One electron on the bare nuclei of CFNO₃ (SMILES O=C(F)[N+](=O)[O-])

The 6 nuclei of CFNO₃ are fixed by this idealized Z-matrix, in bohr and degrees:
O1
C2 O1 2.3
F3 C2 2.55 O1 115
N4 C2 2.8 O1 128 F3 180
O5 N4 2.35 C2 117 O1 0
O6 N4 2.35 C2 117 O1 180
One nonrelativistic electron in ℝ³ has H = −½Δ − Σ Zᵢ/rᵢ in atomic units. We enclose the deepest levels of this ion, CFNO₃⁴⁵⁺.

Bounds are rounded outwards (lower ones down, upper ones up). Percentages come from the printed numbers.

Near a nucleus Z, the other 5 attract by Φ + U₁ + U₂ + …, where the multipole Uₗ has the angular mean square (Mₗrˡ)²/(2l+1), so M₁ is the field. Its 1s level should be near e = −Z²/2 − Φ. Distances are shown rounded, but all sums use them unrounded.
O1: Φ = 6/2.3 + 9/4.09 + 7/4.59 + 8/5.29 + 8/6.57 ≈ 9.063, so e ≈ −41.063. The fields, 1.1 from C2, 0.54 from F3, 0.33 from N4, 0.29 from O5 and 1 more, combine to M₁ = 2.22; M₂ = 0.639 and M₃ = 0.227.
C2: Φ = 8/2.3 + 9/2.55 + 7/2.8 + 2×8/4.40 ≈ 13.146, so e ≈ −31.146. The fields, 1.5 from O1, 1.4 from F3, 0.89 from N4, 0.41 from O5 and 1 more, combine to M₁ = 0.074; M₂ = 0.872 and M₃ = 0.486.
F3: Φ = 8/4.09 + 6/2.55 + 7/4.56 + 8/6.66 + 8/5.03 ≈ 8.635, so e ≈ −49.135. The fields, 0.92 from C2, 0.48 from O1, 0.34 from N4, 0.32 from O6 and 1 more, combine to M₁ = 1.96; M₂ = 0.495 and M₃ = 0.154.
N4: Φ = 8/4.59 + 6/2.8 + 9/4.56 + 2×8/2.35 ≈ 12.667, so e ≈ −37.167. The fields, 1.4 from O5, 1.4 from O6, 0.77 from C2, 0.43 from F3 and 1 more, combine to M₁ = 0.186; M₂ = 0.894 and M₃ = 0.496.
O5: Φ = 8/5.29 + 6/4.40 + 9/6.66 + 7/2.35 + 8/4.19 ≈ 9.118, so e ≈ −41.118. The fields, 1.3 from N4, 0.46 from O6, 0.31 from C2, 0.29 from O1 and 1 more, combine to M₁ = 2.28; M₂ = 0.674 and M₃ = 0.243.
O6: Φ = 8/6.57 + 6/4.40 + 9/5.03 + 7/2.35 + 8/4.19 ≈ 9.261, so e ≈ −41.261. The fields, 1.3 from N4, 0.46 from O5, 0.36 from F3, 0.31 from C2 and 1 more, combine to M₁ = 2.28; M₂ = 0.663 and M₃ = 0.241.

Cutting space into disjoint balls and their exterior, with Neumann conditions, lowers every level. For a nucleus alone in a ball of radius d, the slopes of hydrogen's regular s and p solutions at Zd give floors, in units of Z²: F (d = 1.1) has its first two levels above −0.501×81 and −0.142×81; O (d = 0.7) has its first two levels above −0.503×64 and −0.181×64; N (d = 0.8) has its first two levels above −0.503×49 and −0.181×49; C (d = 0.8) has its first two levels above −0.509×36 and −0.193×36. In N4's ball the others attract by at most Σ Z/(distance − 0.8) ≈ 8/3.79 + 6/2 + 9/3.76 + 2×8/1.55, which rounds up to 17.9. The exterior's potential is harmonic, so it is lowest on some ball's surface. For each ball, here are that attraction, the floors under its first two levels, and the floor under the potential on its surface.
ball | others | first | second | surface
O1 | 11.4 | −43.6 | −23.0 | −22.9
C2 | 18.5 | −36.9 | −25.5 | −26.0
F3 | 12.4 | −53.0 | −24.0 | −20.6
N4 | 17.9 | −42.6 | −26.8 | −26.7
O5 | 11.5 | −43.7 | −23.1 | −23.0
O6 | 11.7 | −43.9 | −23.3 | −23.2
So at most 6 levels lie under ρ = −26.8, set by N4's second level, and the ground energy is at least −53, against −1058 for the united atom.

With that count, Temple's lower bound lies about σ²/(−26.8 − e) under the energy of a trial function with variance σ². A plain 1s has σ² ≈ M₁²/Z² + 9M₂²/2Z⁴ + 45M₃²/Z⁶. The factor 1 + Σ Uₗ(1/(lZ²) + r/((l+1)Z)), over l ≤ L, cancels those multipoles and gains about 9M₁²/4Z⁴ + 15M₂²/2Z⁶ + 525M₃²/8Z⁸.
O1: σ² ≈ 2.22²/64 + 0.639²/910 + 0.227²/5825 ≈ 0.077, and with every remainder bounded it is at most 0.078, costing 0.078/14.3 = 0.0055. Polarizing gains 0.0027 + 1.2×10⁻⁵ + 2.0×10⁻⁷, and leaves σ² ≤ 0.00072, 7.3×10⁻⁵, 5.9×10⁻⁵ for L = 1, 2, 3.
C2: σ² ≈ 0.074²/36 + 0.872²/288 + 0.486²/1037 ≈ 0.0030, and with every remainder bounded it is at most 0.0032, costing 0.0032/4.35 = 0.00074. Polarizing gains 9.5×10⁻⁶ + 0.00012 + 9.2×10⁻⁶, and leaves σ² ≤ 0.0031, 0.00030, 3.2×10⁻⁵ for L = 1, 2, 3.
F3: σ² ≈ 1.96²/81 + 0.495²/1458 + 0.154²/11810 ≈ 0.048, and with every remainder bounded it is at most 0.048, costing 0.048/22.3 = 0.0022. Polarizing gains 0.0013 + 3.5×10⁻⁶ + 3.6×10⁻⁸, and leaves σ² ≤ 0.00025, 1.6×10⁻⁵, 1.4×10⁻⁵ for L = 1, 2, 3.
N4: σ² ≈ 0.186²/49 + 0.894²/534 + 0.496²/2614 ≈ 0.0023, and with every remainder bounded it is at most 0.0024, costing 0.0024/10.4 = 0.00023. Polarizing gains 3.2×10⁻⁵ + 5.1×10⁻⁵ + 2.8×10⁻⁶, and leaves σ² ≤ 0.0017, 0.00011, 5.7×10⁻⁶ for L = 1, 2, 3.
O5: σ² ≈ 2.28²/64 + 0.674²/910 + 0.243²/5825 ≈ 0.082, and with every remainder bounded it is at most 0.082, costing 0.082/14.3 = 0.0057. Polarizing gains 0.0029 + 1.3×10⁻⁵ + 2.3×10⁻⁷, and leaves σ² ≤ 0.00080, 8.2×10⁻⁵, 6.6×10⁻⁵ for L = 1, 2, 3.
O6: σ² ≈ 2.28²/64 + 0.663²/910 + 0.241²/5825 ≈ 0.082, and with every remainder bounded it is at most 0.082, costing 0.082/14.5 = 0.0057. Polarizing gains 0.0029 + 1.3×10⁻⁵ + 2.3×10⁻⁷, and leaves σ² ≤ 0.00078, 8.1×10⁻⁵, 6.5×10⁻⁵ for L = 1, 2, 3.

Lehmann's method treats the 6 functions together: if (H−λ)(H−ρ) is negative on the span of m of them, m levels lie between λ and ρ. Terms between sites are bounded by Cauchy–Schwarz. This and Ritz's upper bounds take 0.6 s of interval arithmetic. The table has each level's enclosure without polarization, its widths before rounding as L grows, and the best enclosure.
level | near | L=0 | widths at L=1, 2, 3 | best | width/Φ
1 | F3 | [−49.1368, −49.1346] | 1×10⁻⁵, 6×10⁻⁷, 5×10⁻⁷ | [−49.1359290, −49.1359284] | 7×10⁻⁶%
2 | O6 | [−41.2669, −41.2612] | 5×10⁻⁵, 5×10⁻⁶, 4×10⁻⁶ | [−41.264076, −41.264072] | 4×10⁻⁵%
3 | O5 | [−41.1235, −41.1177] | 6×10⁻⁵, 5×10⁻⁶, 4×10⁻⁶ | [−41.120657, −41.120652] | 5×10⁻⁵%
4 | O1 | [−41.0684, −41.0629] | 5×10⁻⁵, 5×10⁻⁶, 4×10⁻⁶ | [−41.065625, −41.065620] | 6×10⁻⁵%
5 | N4 | [−37.16704, −37.16680] | 0.0002, 1×10⁻⁵, 6×10⁻⁷ | [−37.1668932, −37.1668925] | 6×10⁻⁶%
6 | C2 | [−31.14693, −31.14619] | 0.0007, 7×10⁻⁵, 8×10⁻⁶ | [−31.146346, −31.146336] | 8×10⁻⁵%

The O levels spread over at least 0.198, from O6 up to O1. To more digits O5's e is in [−41.1177729, −41.1177728], so level 3 lies between 0.00287 and 0.00289 below it. The balls' −53 was 7.9% too low.